Is there a gap in a weighted Motzkin chain?

Each site of an infinite chain has the states |0⟩, |u⟩, |d⟩, and H = Σhᵢ, where hᵢ acts on 2 consecutive sites as P₁ + P₂ + P₃, with orthogonal projectors on
P₁: |0u⟩ − 3|u0⟩
P₂: |d0⟩ − 3|0d⟩
P₃: |00⟩ − 4|ud⟩
Bound Δ, the infimum of the positive spectrum over all finite defects and domain walls between zero-energy states.

All bounds are rounded outwards (lower ones down, upper ones up). The percentage width comes from the printed bounds.

The moves conserve the count N(u) − N(d). Up to period 3, the repeating patterns on which no term acts are u and d.

Upper bounds. H maps a finite defect in such patterns only to other shapes and positions of it, and any positive level among these is at least Δ (z is the Bloch phase per step, tried at ±1). A search of hundreds of defects for low levels gave this example:
- …uuu 0 uuu… only hops, in steps of 1. On it 10H = 10 − 3z − 3z⁻¹. At z = 1 this is 2/5.

On 3 sites, h₁+h₂ splits the strings on which it acts into connected classes:
000 0ud u0d ud0: [[20,−40,0,−40], [−40,177,−51,0], [0,−51,306,−51], [−40,0,−51,177]]/170, eigenvalues 0, 163/170, 177/170, 2
00u 0u0 u00 uud udu (and 1 more with this spectrum): [[27,−51,0,0,−40], [−51,170,−51,0,0], [0,−51,163,−40,0], [0,0,−40,160,0], [−40,0,0,0,160]]/170, eigenvalues 0, 0.617, 0.954, 1.05, 1.38
0uu u0u uu0 (and 1 more with this spectrum): [[1,−3,0], [−3,10,−3], [0,−3,9]]/10, eigenvalues 0, 7/10, 13/10
0du d0u du0: [[9,−3,0], [−3,2,−3], [0,−3,9]]/10, eigenvalues 0, 9/10, 11/10

A short certificate, checked exactly, is M = {h₁,h₂} + ΣᵢΣ_P aᵢ(P) Pᵢ ≥ 0, where h = ΣP:
projector | a₁, a₂ | 1 − Σa
P₁ | 0.45, 0.31 | 0.24
P₂ | 0.3, 0.46 | 0.24
P₃ | 0.38, 0.38 | 0.24
The anticommutators have total weight 1 at distance 1, as in H², and farther terms commute and have products ≥ 0. So the translates of M add up to at most H² − 0.24H, and Δ ≥ 0.24.

Lower bounds. Let εₘ be the least nonzero level of m consecutive terms with open ends. Terms more than 1 apart commute, so their products are ≥ 0, and ‖h‖ ≤ 1. Squaring the block and adding its translates, as Knabe did, then gives Δ ≥ (mεₘ − 1)/(m − 1). Gosset and Mozgunov's weights j(m + 1 − j) on the terms give (28/27)(ε₆ − 3/28) at m = 6. More flexibly, a semidefinite program makes Σᵢⱼhᵢhⱼ/(m − |i − j|) − γΣhᵢ/m + Y⊗1 − 1⊗Y ≥ 0 on the block, where Y acts on the excited states of m − 1 terms, within each class of strings that they connect. Over all translates Y cancels and only distant products are missing, so H² ≥ γH and Δ ≥ γ.
m | largest matrix | εₘ ≥ | in the class of | Knabe | Gosset–Mozgunov | unknowns in Y | γ | seconds
2 | 5 | 0.6169 | 00u | 0.2338 | 0.2338 | 3 | 0.244 | 0.03
3 | 12 | 0.4985 | 000u | 0.247 | 0.275 | 35 | 0.336 | 0.06
4 | 30 | 0.4435 | 0000u | 0.258 | 0.289 | 300 | 0.344 | 0.2
5 | 76 | 0.4137 | 00000u | 0.267 | 0.296 | 2394 | 0.345 | 5
6 | 196 | 0.3956 | 000000u | 0.274 | 0.299 | – | not run | 0.2

What mattered at m = 4. Each version of that inequality is limited by a worst block state (uncertified), whose products at distance 0, 1, … add up to about the best γ, in units of its energy. With Y = 0 it has 14, 36, 36, 14% of its energy on successive terms (averaged over degenerate states), whereas Y forces equal shares.
version | % of its energy in the leading parts of h | products by distance | γ
Y = 0 | P₁: 43.6, P₂: 43.6, P₃: 12.8 | 1.000, −0.745, 0.006, 0.0001 | 0.260
no products beyond distance 1 | P₁: 44, P₂: 44, P₃: 12 | 1.000, −0.675 | 0.325
full | P₁: 45, P₂: 45, P₃: 10 | 1.000, −0.661, 0.005, 0.0001 | 0.344

So 0.345 ≤ Δ ≤ 2/5, a width of 14% of the upper bound.